A sum of squares for the transverse-field Ising model on a graph of seven sites and twelve bonds

Each site has a spin ½ with Pauli matrices X, Y, Z, and a string is a product of these. Enclose the lowest eigenvalue E₀ of
  (a) H = −2Z₁Z₂ − 2Z₁Z₃ − Z₂Z₄ − Z₂Z₅ − Z₂Z₆ − Z₃Z₄ − Z₃Z₅ − Z₃Z₆ − Z₄Z₅ − Z₄Z₆ − 2Z₅Z₇ − 2Z₆Z₇ − 3X₁ − 4X₂ − 4X₃ − 2X₄ − 4X₅ − 4X₆ − 3X₇
  (b) H = 2Z₁Z₂ + 2Z₁Z₃ + 2Z₂Z₄ + 2Z₂Z₅ + 2Z₂Z₆ + 2Z₃Z₄ + 2Z₃Z₅ + 2Z₃Z₆ + 2Z₄Z₅ + 2Z₄Z₆ + 2Z₅Z₇ + 2Z₆Z₇ − X₁ − X₂ − X₃ − X₄ − X₅ − X₆ − X₇

Bounds are rounded outwards (lower ones down, upper ones up). Unless stated otherwise, percentages come from the rounded numbers as printed.

(a) Giving each term its own lowest eigenvalue, E₀ ≥ −40. The aim is to write the energy as a constant plus squares A†A, whose means cannot be negative. H is unchanged by the site permutations (1 7)(2 5 3 6) and (2 3). Average the ground state over the group that these generate, and write ≃ between operators that then have equal means. Then H ≃ −8Z₁Z₂ − 4Z₂Z₄ − 4Z₂Z₅ − 6X₁ − 16X₂ − 2X₄. In A†A, two strings with real coefficients leave a cross term only if they commute, and a relative factor i reverses that. Take
  A₁ = 10 − Z₂Z₅ − 2Z₃Z₅ − 2Z₄Z₅ − 8X₅ − 2iZ₅Y₇ + iZ₆Y₇ − Z₅Z₆
    A₁†A₁ = 179 − 20Z₂Z₅ − 40Z₃Z₅ − 40Z₄Z₅ − 160X₅ − 24Z₅Z₆ + 4Z₂Z₃ + 4Z₂Z₄ + 2Z₂Z₆ + 8Z₃Z₄ + 4Z₃Z₆ + 4Z₄Z₆ + 32Y₅Y₇ ≃ 179 − 54Z₂Z₅ − 24Z₂Z₄ − 160X₂ − 20Z₂Z₃ + 32Y₁Y₂
  A₂ = 8 − 3Z₂Z₄ − 3Z₃Z₄ − 2Z₄Z₅ − Z₄Z₆ − 9X₄
    A₂² = 168 − 48Z₂Z₄ − 48Z₃Z₄ − 32Z₄Z₅ − 16Z₄Z₆ − 144X₄ + 18Z₂Z₃ + 12Z₂Z₅ + 6Z₂Z₆ + 12Z₃Z₅ + 6Z₃Z₆ + 4Z₅Z₆ ≃ 168 − 144Z₂Z₄ − 144X₄ + 22Z₂Z₃ + 36Z₂Z₅
  A₃ = 6Z₅ + 2Z₆ − 9Z₇ − 4iY₅ + 6iY₇
    A₃†A₃ = 173 + 24Z₅Z₆ − 108Z₅Z₇ − 48X₅ − 36Z₆Z₇ − 108X₇ − 48Y₅Y₇ ≃ 173 + 24Z₂Z₃ − 144Z₁Z₂ − 48X₂ − 108X₁ − 48Y₁Y₂
Let W = 6A₁†A₁ + A₂² + 4A₃†A₃, and compare it with the energy term by term:
operator | coefficient in W | in 72H
Z₁Z₂ | 4·(−144) = −576 | −576
Z₂Z₄ | 6·(−24) − 144 = −288 | −288
Z₂Z₅ | 6·(−54) + 36 = −288 | −288
X₁ | 4·(−108) = −432 | −432
X₂ | 6·(−160) + 4·(−48) = −1152 | −1152
X₄ | −144 | −144
Z₂Z₃ | 6·(−20) + 22 + 4·24 = −2 | 0
Y₁Y₂ | 6·32 + 4·(−48) = 0 | 0
1 | 6·179 + 168 + 4·173 = 1934 | 0
So 72H ≃ W − 1934 + 2Z₂Z₃. As ⟨W⟩ ≥ 0 and no string's mean exceeds 1 in size, E₀ ≥ (−1934 − 2)/72 = −242/9 ≥ −26.8889.

For an upper bound, take these blocks side by side (unnormalized, with Z = 1 on ↑):
  2|↑↑⟩ + 3|↑↓⟩ + 3|↓↑⟩ + 7|↓↓⟩ on sites 1 and 2, with ⟨X₁⟩ = ⟨X₂⟩ = 54/71, ⟨Z₁⟩ = ⟨Z₂⟩ = −45/71, ⟨Z₁Z₂⟩ = 35/71
  |↑↑⟩ + 3|↑↓⟩ + 2|↓↑⟩ + 6|↓↓⟩ on sites 3 and 4, with ⟨X₃⟩ = 4/5, ⟨Z₃⟩ = −3/5, ⟨X₄⟩ = 3/5, ⟨Z₄⟩ = −4/5, ⟨Z₃Z₄⟩ = 12/25
  2|↑↑⟩ + 3|↑↓⟩ + 3|↓↑⟩ + 7|↓↓⟩ on sites 5 and 7, with ⟨X₅⟩ = ⟨X₇⟩ = 54/71, ⟨Z₅⟩ = ⟨Z₇⟩ = −45/71, ⟨Z₅Z₇⟩ = 35/71
  |↑⟩ + 2|↓⟩ on site 6, with ⟨X₆⟩ = 4/5, ⟨Z₆⟩ = −3/5
A term's mean is the product of its parts' means in the blocks. This gives ⟨H⟩ = −2·(35/71) − 2·(−45/71)·(−3/5) − (−45/71)·(−4/5) − (−45/71)·(−45/71) − (−45/71)·(−3/5) − 12/25 − (−3/5)·(−45/71) − (−3/5)·(−3/5) − (−4/5)·(−45/71) − (−4/5)·(−3/5) − 2·(35/71) − 2·(−3/5)·(−45/71) − 3·(54/71) − 4·(54/71) − 4·(4/5) − 2·(3/5) − 4·(54/71) − 4·(4/5) − 3·(54/71) ≤ −25.2371.

Hence −26.8889 ≤ E₀ ≤ −25.2371, a gap of 6.5% of the trial energy's depth below the spectrum's mean (at 0). Numerically (uncertified) E₀ ≈ −26.2931, so the upper bound has 64% of the slack. Of the unrounded lower bound's slack in the ground state, in shares rounded to add up, the squares in turn hold 49%, 31%, 14%, and the leftover terms 6%.

(b) Term by term, E₀ ≥ −31. Average as before. Then H ≃ 8Z₁Z₂ + 8Z₂Z₄ + 8Z₂Z₅ − 2X₁ − 4X₂ − X₄. Take
  A₁ = Z₁Z₃ − 10Z₃Z₅ + Z₃Z₆ + 3iZ₃Y₅ − iZ₄Y₅ − 4Z₂Z₃ − 3Z₃Z₇
    A₁†A₁ = 137 − 20Z₁Z₅ + 2Z₁Z₆ − 8Z₁Z₂ − 6Z₁Z₇ − 20Z₅Z₆ − 60X₅ + 20Z₃Z₄X₅ + 80Z₂Z₅ + 60Z₅Z₇ − 8Z₂Z₆ − 6Z₆Z₇ − 6Z₃Z₄ + 24Z₂Z₇ ≃ 137 + 6Z₁Z₅ + 46Z₁Z₂ − 6Z₁Z₇ − 20Z₂Z₃ − 60X₂ + 20Z₂Z₄X₅ + 72Z₂Z₅ − 6Z₂Z₄
  A₂ = 5 + 3Z₃Z₄ + 6Z₃Z₆ + 3Z₄Z₆ − 2iZ₃Y₆
    A₂†A₂ = 83 + 66Z₃Z₄ + 78Z₃Z₆ + 66Z₄Z₆ − 24X₆ − 12Z₃Z₄X₆ ≃ 83 + 132Z₂Z₄ + 78Z₂Z₅ − 24X₂ − 12Z₂Z₄X₅
  A₃ = 2 + 3Z₆Z₇ − iZ₆Y₇ + Z₅Z₆
    A₃†A₃ = 15 + 12Z₆Z₇ + 4Z₅Z₆ − 6X₇ + 6Z₅Z₇ ≃ 15 + 18Z₁Z₂ + 4Z₂Z₃ − 6X₁
Let W = 2A₁†A₁ + 3A₂†A₂ + 16A₃†A₃:
operator | in W | in 48H
Z₁Z₂ | 2·46 + 16·18 = 380 | 384
Z₂Z₄ | 2·(−6) + 3·132 = 384 | 384
Z₂Z₅ | 2·72 + 3·78 = 378 | 384
X₁ | 16·(−6) = −96 | −96
X₂ | 2·(−60) + 3·(−24) = −192 | −192
X₄ | 0 | −48
Z₁Z₅ | 2·6 = 12 | 0
Z₁Z₇ | 2·(−6) = −12 | 0
Z₂Z₃ | 2·(−20) + 16·4 = 24 | 0
Z₂Z₄X₅ | 2·20 + 3·(−12) = 4 | 0
1 | 2·137 + 3·83 + 16·15 = 763 | 0
So 48H ≃ W − 763 + 4Z₁Z₂ + 6Z₂Z₅ − 48X₄ − 12Z₁Z₅ + 12Z₁Z₇ − 24Z₂Z₃ − 4Z₂Z₄X₅. Thus E₀ ≥ (−763 − 4 − 6 − 48 − 12 − 12 − 24 − 4)/48 = −291/16 = −18.1875.

For an upper bound, take these blocks side by side:
  |↑↑↓⟩ + |↓↑↑⟩ + 7|↓↑↓⟩ + |↓↓↓⟩ on sites 1, 3 and 6, with ⟨X₁⟩ = ⟨X₃⟩ = ⟨X₆⟩ = 7/26, ⟨Z₁⟩ = ⟨Z₆⟩ = −25/26, ⟨Z₃⟩ = 25/26, ⟨Z₁Z₃⟩ = ⟨Z₃Z₆⟩ = −12/13
  7|↑↑↓⟩ + |↑↓↑⟩ + 7|↑↓↓⟩ + |↓↑↓⟩ on sites 2, 4 and 5, with ⟨X₂⟩ = ⟨X₅⟩ = 7/50, ⟨Z₂⟩ = ⟨X₄⟩ = 49/50, ⟨Z₄⟩ = 0, ⟨Z₅⟩ = −49/50, ⟨Z₂Z₄⟩ = ⟨Z₄Z₅⟩ = −1/50, ⟨Z₂Z₅⟩ = −24/25
  6|↑⟩ + |↓⟩ on site 7, with ⟨X₇⟩ = 12/37, ⟨Z₇⟩ = 35/37
This gives ⟨H⟩ = 2·(−25/26)·(49/50) + 2·(−12/13) + 2·(−1/50) + 2·(−24/25) + 2·(49/50)·(−25/26) + 2·(25/26)·(−49/50) + 2·(−12/13) + 2·(−1/50) + 2·(−49/50)·(35/37) + 2·(−25/26)·(35/37) − 7/26 − 7/50 − 7/26 − 49/50 − 7/50 − 7/26 − 12/37 ≤ −17.4113.

Hence −18.1875 ≤ E₀ ≤ −17.4113, a gap of 4.5% of the trial energy's depth below the spectrum's mean (at 0). Numerically E₀ ≈ −17.6241, so the lower bound has 73% of the slack. The squares hold 28%, 31%, 14%, and the leftover terms 27%.